Free energy of a mixed-spin Heisenberg cluster on an open chain of 4

Quantum spins a, c of size 2 and b, d of size 1/2 have H = ΣJ S·S′ = a·b + b·c + c·d. With ħ and Boltzmann's constant 1, bound F = −T ln Z at T = 1.

Bounds are rounded outwards (lower ones down, upper ones up), and the gaps between them come from the printed numbers.

There are 5² × 2² = 100 states. With X = S(S + 1) = 6 and 3/4, the means mₙ of Hⁿ over them are m₁ = 0, m₂ = ΣJ²XX′/3 = (3×(3/4)×6)/3 = 9/2 and, with no triangles, m₃ = −ΣJ³XX′/6 = −(3×(3/4)×6)/6 = −9/4. Exact integer traces give the next ones as 333/8, −927/16, 15345/32, −67935/64.

Adding angular momenta, b·(a + c) ≥ −5/2 and c·d ≥ −3/2, so H ≥ −4. Parallel spins give the ceiling 3.

Z/100 is the mean over the spectrum of φ(x) = exp(−x), whose derivatives alternate in sign. A Gauss, Radau or Lobatto rule replaces the spectrum by a few weighted nodes with the same first K moments. It fixes none, one or both of those two ends as nodes, and the others are the roots of an orthogonal polynomial. By Hermite's remainder it overestimates Z if it has a node at −4, and otherwise underestimates it.
K = 2: Radau gives (9/41) φ(−4) + (32/41) φ(9/8) ≈ 11.98 + 0.25, so F ≥ −7.110.
   Radau gives (2/3) φ(−3/2) + (1/3) φ(3) ≈ 2.988 + 0.017, so F ≤ −5.705.
K = 3: Lobatto gives (36/259) φ(−4) + (250/407) φ(−3/10) + (19/77) φ(3) ≈ 7.5889 + 0.8292 + 0.0123, so F ≥ −6.738.
   Gauss, from the roots of 2x² + x − 9, gives 0.4415 φ((−1 − √73)/4) + 0.5585 φ((−1 + √73)/4) ≈ 4.799 + 0.085, so F ≤ −6.191.
K = 4: Radau, from the roots of 38x² − 53x − 90, gives (81/730) φ(−4) + 0.49665 φ(−0.99223) + 0.3924 φ(2.387) ≈ 6.058 + 1.340 + 0.036, so F ≥ −6.612.
   Radau, from the roots of 8x² + 22x − 9, gives 0.2631 φ((−11 − √193)/8) + 0.5276 φ((−11 + √193)/8) + (9/43) φ(3) ≈ 5.908 + 0.368 + 0.010, so F ≤ −6.443.
K = 5: Lobatto, from the roots of 124x² + 56x − 225, gives 0.095486 φ(−4) + 0.35753 φ(−1.5916) + 0.3709 φ(1.140) + (435/2471) φ(3) ≈ 5.213 + 1.756 + 0.119 + 0.009, so F ≥ −6.565.
   Gauss, from the roots of 12x³ + 16x² − 103x − 45, gives 0.184221 φ(−3.48664) + 0.4868 φ(−0.4182) + 0.3290 φ(2.572) ≈ 6.020 + 0.740 + 0.025, so F ≤ −6.519.
K = 6: Radau, from the roots of 116x³ − 86x² − 660x + 135, gives (513/6025) φ(−4) + 0.23205 φ(−2.1527) + 0.4007 φ(0.2007) + 0.2821 φ(2.693) ≈ 4.649 + 1.998 + 0.328 + 0.019, so F ≥ −6.551.
   Radau, from the roots of 8x³ + 24x² − 32x − 45, gives 0.1474 φ(−3.672) + 0.4103 φ(−0.9464) + 0.2877 φ(1.619) + (15/97) φ(3) ≈ 5.797 + 1.057 + 0.057 + 0.008, so F ≤ −6.539.

Twenty traces took <0.01 s. Gaps are relative to −T ln 100 − F, which is 1.94 at the last row's midpoint.
K | F ≥ | F ≤ | gap
6 | −6.551 | −6.539 | 0.62%
7 | −6.5457 | −6.5433 | 0.12%
8 | −6.54478 | −6.54434 | 0.023%
9 | −6.544566 | −6.544493 | 0.0038%
10 | −6.5445474 | −6.5445373 | 0.00052%
11 | −6.5445434 | −6.5445419 | 7.7×10⁻⁵%
For the lower bound at K = 6, the bond-by-bond floor −9/2 gives −6.559, and the floor −3.96 from a certified diagonalization gives −6.550.

Lieb's coherent-state bounds put Z/100 between those of classical spins of lengths S and S + 1. On this tree they are products of sinh(u)/u over bonds, where u is |J|/T times the two lengths. The shorter spins have u = 1 (×3) and the longer ones 9/2 (×3), so −11.52 ≤ F ≤ −5.08.

The susceptibility has χT = tr M²e^(−H/T)/Z, with M = ΣSᶻ. The same rules bound that trace, on the spectrum weighted by M², and it is divided by the opposite bound on Z. The mean of M² over all states is ΣX/3 = 9/2, that of M²H is (2/9)ΣJXX′ = 3, and higher powers of H give 93/4, 147/8, 3347/16, 607/32. With K = 12:
T | F ≥ | F ≤ | χT ≥ | χT ≤
4 | −18.994 | −18.993 | 3.868 | 3.869
2 | −10.325 | −10.324 | 3.504 | 3.505
1 | −6.545 | −6.544 | 3.318 | 3.319
1/2 | −5.066 | −5.065 | 3.513 | 3.514
1/4 | −4.466 | −4.462 | 3.79 | 3.88